Moment hierarchy for a compass-type model on the tungsten carbide net, K = −1

Spins 1/2 with Pauli matrices σ = (X, Y, Z) sit on the infinite tungsten carbide net (trigonal-prismatic sites). Its 3D cell has two sites (A1, A2), and A2(0,0,−1) is A2 shifted by (0,0,−1) cells. Each cell's six bonds are equivalent, with K = −1: x-bonds A1–A2(0,0,−1), A1–A2(−1,0,−1), A1–A2(0,1,−1); y-bonds A1–A2, A1–A2(−1,0,0), A1–A2(0,1,0).
H = Σ K σᵞᵢσᵞⱼ counts each bond once. Here γ is the bond's own axis. Bound the ground-state energy per site, e.

Bounds are rounded outwards (lower ones down, upper ones up). Gaps and percentages come from the printed numbers.

Let k be the mean of ⟨σᵞσᵞ⟩ over the bonds. Then e = −3k. A symmetry that permutes the bonds' axes permutes X, Y and Z with them, by a rotation that includes time reversal if the permutation is odd. Squares give a first bound. Products are symmetrized, so that anticommuting strings cancel, and a string outside H is bounded by ±1.
Call A1 site 0 and A2(0,0,−1), A2(−1,0,−1), A2(0,1,−1), A2, A2(−1,0,0), A2(0,1,0) sites 1 to 6, with T₁ = X₀X₁+X₀X₂+X₀X₃+Y₀Y₄+Y₀Y₅+Y₀Y₆. For V = −4.2 + T₁,
  0 ≤ V² = 17.64 − 8.4 T₁ + T₁².
On average T₁ = 6k and T₁² ≤ 18, so −50.4 k ≥ −35.64.
Multiplying by 5/84 gives e ≥ −2.1215.

Any state bounds e from above. These repeat a unit along the given cell vectors, perhaps with commuting or disjoint gates on top, so that interval arithmetic can evaluate them on the infinite lattice.
optimized unit | repeated by | e ≤
two unentangled spins | (1,0,0) (0,1,0) (0,0,1) | −1.5 + 10⁻⁶
two spins with 6 commuting gates exp(−iθSᶻSᶻ), one a bond, in local axes | (1,0,0) (0,1,0) (0,0,1) | −1.6215
one 16-site cluster | (2,1,−1) (1,2,0) (1,0,2) | −1.5745
one 14-site cluster joined by three 4-site and one 2-site gate | (2,2,−1) (1,0,1) (1,−1,−1) | −1.6091

The matrix ⟨P†Q⟩ over any list of operators is positive semidefinite in every state. A ground state averaged over symmetries keeps its energy, so entries can be equated under translations and 24 point operations, and many vanish or coincide by spin symmetries and time reversal. Optimizing over the remaining entries, or moments, is a semidefinite program, whose dual certificate is verified in interval arithmetic. The list is centred on A1, with 1 included, and reach is the sum of an operator's sites' distances from the centre, in bonds. For example, with A1, A2(0,0,−1), A2, A2(−1,0,−1) as sites 0 to 3, the matrix's real part includes
P \ Q | X₀ | X₁ | X₃ | iZ₀Y₂
X₀ | 1 | k | k | k
X₁ | k | 1 | ⟨X₁X₃⟩ | 0
X₃ | k | ⟨X₁X₃⟩ | 1 | 0
iZ₀Y₂ | k | 0 | 0 | 1

rung | operators added (how many) | moments | e ≥ | relative gap to −1.6215 | seconds
1 | X, Y, Z to reach 1 (21); H's own bond strings to reach 1 (6) | 3 | −2.1214 | 31% | <0.1
2 | X, Y, Z to reach 5 (771); H's own bond strings to reach 5 (126) | 159 | −2.1214 | 31% | 0.2
3 | other Pauli strings on bonds to reach 5 (1008) | 324 | −1.7157 | 5.8% | 0.5
4 | products of spins two steps apart to reach 2 (315) | 768 | −1.6823 | 3.7% | 1
5 | three-spin products to reach 3 (1215) | 1328 | −1.6715 | 3.1% | 3
6 | other Pauli strings on bonds to reach 9 (4560); products of spins two steps apart to reach 4 (1827); three-spin products to reach 4 (1539) | 3966 | −1.6620 | 2.5% | 41
Three-spin products live on connected triples.

Starting from rung 5's −1.6715, each group of operators is either dropped or extended by one shell, and the extensions' gains were used to choose rung 6:
operators | e ≥ if dropped | next reach (how many) | moments | e ≥ if extended
X, Y, Z | −1.6799 | not run | – | –
H's own bond strings | −1.6722 | 7 (288) | 1703 | −1.6709
other Pauli strings on bonds | −1.6893 | 7 (2304) | 1649 | −1.6691
products of spins two steps apart | −1.6782 | 4 (1827) | 2609 | −1.6659
three-spin products | −1.6823 | 4 (1539) | 1883 | −1.6712
Dropping other Pauli strings on bonds costs most, 0.0178 or 36% of that rung's gap. Of the extensions that were run, that of products of spins two steps apart gains most, 0.0056 or 11% of that rung's gap.

Rung 6 raises the −2.1215 worked out above to −1.6620, with a separate certificate that isn't printed. So −1.6620 ≤ e ≤ −1.6215, which is 0.1215 to 0.1620 below the unentangled state's −1.5. Diagonalizing 16 sites with periods (2,0,0) (1,2,0) (0,0,2) gives an uncertified −1.6812, which the lower bound rules out for the infinite lattice.